Local energies for a lattice exciton on two triangles that share a side

The bonds ⟨ij⟩ are 1–2, 1–3, 2–3, 2–4, 3–4. An electron hops with amplitude −t and a hole with −t′. They have energy U on the same site and V on bonded sites. Enclose the lowest eigenvalue E₀ for
  (a) t = 3; t′ = 3; U = −12; V = −2
  (b) t = 1; t′ = 2; U = −3; V = −2
  (c) t = 2; t′ = 4; U = −2; V = −1

Bounds are rounded outwards (lower ones down, upper ones up). Percentages come from the rounded numbers as printed.

(a) Let ψ depend on the particles' sites, in the order named. No off-diagonal element is positive, so by Perron–Frobenius some ground state is nonnegative and has every symmetry. Up to the site permutations (1 4) and (2 3), the amplitudes (with their weights) are ψ₁ on [1,1] (2), ψ₂ on [1,2] (4), ψ₃ on [1,4] (2), ψ₄ on [2,1] (4), ψ₅ on [2,2] (2), ψ₆ on [2,3] (2). The weight w counts the configurations that share an amplitude. H is symmetric for the squared norm Σ wψ², and ⟨H⟩ = Σ wψ(Hψ)/Σ wψ². On the amplitudes, H acts as
  (Hψ)₁ = −12ψ₁ − 6ψ₂ − 6ψ₄
  (Hψ)₂ = −3ψ₁ − 5ψ₂ − 3ψ₃ − 3ψ₅ − 3ψ₆
  (Hψ)₃ = −6ψ₂ − 6ψ₄
  (Hψ)₄ = −3ψ₁ − 3ψ₃ − 5ψ₄ − 3ψ₅ − 3ψ₆
  (Hψ)₅ = −6ψ₂ − 6ψ₄ − 12ψ₅ − 6ψ₆
  (Hψ)₆ = −6ψ₂ − 6ψ₄ − 6ψ₅ − 2ψ₆
The row sums are −24, −17, −12, −17, −30, −20, so E₀ ≥ −30 (Gershgorin).

For any positive ψ, the lowest level is a weighted average of the entry-by-entry ratios Hψ/ψ, as the overlap of ψ with that nonnegative ground state shows. So the least ratio is a lower bound (Barta), while ⟨H⟩ is an upper bound. ψ = (4, 3, 2, 3, 6, 4) gives Hψ = (−84, −63, −36, −63, −132, −80), with ratios −21, −21, −18, −21, −22, −20. The least gives E₀ ≥ −22, and ⟨H⟩ = (−672 − 756 − 144 − 756 − 1584 − 640)/(32 + 36 + 8 + 36 + 72 + 32) = −569/27 ≤ −21.0740.

ψ = (9, 7, 4, 7, 15, 9) gives Hψ = (−192, −146, −84, −146, −318, −192), with ratios of about −21.33, −20.86, −21, −20.86, −21.2, −21.33. The least gives E₀ ≥ −64/3 ≥ −21.3334, and ⟨H⟩ = (−3456 − 4088 − 672 − 4088 − 9540 − 3456)/(162 + 196 + 32 + 196 + 450 + 162) ≤ −21.1185.

ψ = (38, 29, 17, 29, 63, 38) gives Hψ = (−804, −613, −348, −613, −1332, −802), with ratios of about −21.16, −21.14, −20.47, −21.14, −21.14, −21.11. The least gives E₀ ≥ −402/19 ≥ −21.1579, and ⟨H⟩ = (−61104 − 71108 − 11832 − 71108 − 167832 − 60952)/(2888 + 3364 + 578 + 3364 + 7938 + 2888) ≤ −21.1196.

Hence −21.1579 ≤ E₀ ≤ −21.1196, a gap of 0.42% of the trial energy's depth below the best unsymmetrized configuration (at −12). Numerically (uncertified) E₀ ≈ −21.1203, so the lower bound has 98% of the slack.

(b) Now
  (Hψ)₁ = −3ψ₁ − 4ψ₂ − 2ψ₄
  (Hψ)₂ = −2ψ₁ − 4ψ₂ − 2ψ₃ − ψ₅ − ψ₆
  (Hψ)₃ = −4ψ₂ − 2ψ₄
  (Hψ)₄ = −ψ₁ − ψ₃ − 3ψ₄ − 2ψ₅ − 2ψ₆
  (Hψ)₅ = −2ψ₂ − 4ψ₄ − 3ψ₅ − 3ψ₆
  (Hψ)₆ = −2ψ₂ − 4ψ₄ − 3ψ₅ − 2ψ₆
The row sums are −9, −10, −6, −9, −12, −11, so E₀ ≥ −12.

ψ = (4, 4, 3, 4, 6, 5) gives Hψ = (−36, −41, −24, −41, −57, −52), with ratios −9, −10.25, −8, −10.25, −9.5, −10.4. The least gives E₀ ≥ −52/5 = −10.4, and ⟨H⟩ = (−288 − 656 − 144 − 656 − 684 − 520)/(32 + 64 + 18 + 64 + 72 + 50) = −737/75 ≤ −9.8266.

ψ = (6, 7, 5, 7, 10, 9) gives Hψ = (−60, −69, −42, −70, −99, −90), with ratios of about −10, −9.86, −8.4, −10, −9.9, −10. The least gives E₀ ≥ −10, and ⟨H⟩ = (−720 − 1932 − 420 − 1960 − 1980 − 1620)/(72 + 196 + 50 + 196 + 200 + 162) = −2158/219 ≤ −9.8538.

ψ = (46, 52, 32, 54, 77, 70) gives Hψ = (−454, −511, −316, −534, −761, −691), with ratios of about −9.87, −9.83, −9.875, −9.89, −9.88, −9.87. The least gives E₀ ≥ −89/9 ≥ −9.8889, and ⟨H⟩ = (−41768 − 106288 − 20224 − 115344 − 117194 − 96740)/(4232 + 10816 + 2048 + 11664 + 11858 + 9800) ≤ −9.8686.

Hence −9.8889 ≤ E₀ ≤ −9.8686, a gap of 0.30% of the trial energy's depth below the best unsymmetrized configuration (at −3). Numerically E₀ ≈ −9.8688, so the lower bound has over 99% of the slack.

(c) Now
  (Hψ)₁ = −2ψ₁ − 8ψ₂ − 4ψ₄
  (Hψ)₂ = −4ψ₁ − 5ψ₂ − 4ψ₃ − 2ψ₅ − 2ψ₆
  (Hψ)₃ = −8ψ₂ − 4ψ₄
  (Hψ)₄ = −2ψ₁ − 2ψ₃ − 3ψ₄ − 4ψ₅ − 4ψ₆
  (Hψ)₅ = −4ψ₂ − 8ψ₄ − 2ψ₅ − 6ψ₆
  (Hψ)₆ = −4ψ₂ − 8ψ₄ − 6ψ₅ − ψ₆
The row sums are −14, −17, −12, −15, −20, −19, so E₀ ≥ −20.

ψ = (4, 4, 3, 4, 5, 5) gives Hψ = (−56, −68, −48, −66, −88, −83), with ratios −14, −17, −16, −16.5, −17.6, −16.6. The least gives E₀ ≥ −88/5 = −17.6, and ⟨H⟩ = (−448 − 1088 − 288 − 1056 − 880 − 830)/(32 + 64 + 18 + 64 + 50 + 50) = −2295/139 ≤ −16.5107.

ψ = (13, 15, 11, 15, 20, 19) gives Hψ = (−206, −249, −180, −249, −334, −319), with ratios of about −15.85, −16.6, −16.36, −16.6, −16.7, −16.79. The least gives E₀ ≥ −319/19 ≥ −16.7895, and ⟨H⟩ = (−5356 − 14940 − 3960 − 14940 − 13360 − 12122)/(338 + 900 + 242 + 900 + 800 + 722) ≤ −16.5756.

ψ = (49, 59, 43, 60, 81, 77) gives Hψ = (−810, −979, −712, −996, −1340, −1279), with ratios of about −16.53, −16.59, −16.56, −16.6, −16.54, −16.61. The least gives E₀ ≥ −1279/77 ≥ −16.6104, and ⟨H⟩ = (−79380 − 231044 − 61232 − 239040 − 217080 − 196966)/(4802 + 13924 + 3698 + 14400 + 13122 + 11858) ≤ −16.5805.

Hence −16.6104 ≤ E₀ ≤ −16.5805, a gap of 0.21% of the trial energy's depth below the best unsymmetrized configuration (at −2). Numerically E₀ ≈ −16.5806, so the lower bound has over 99% of the slack.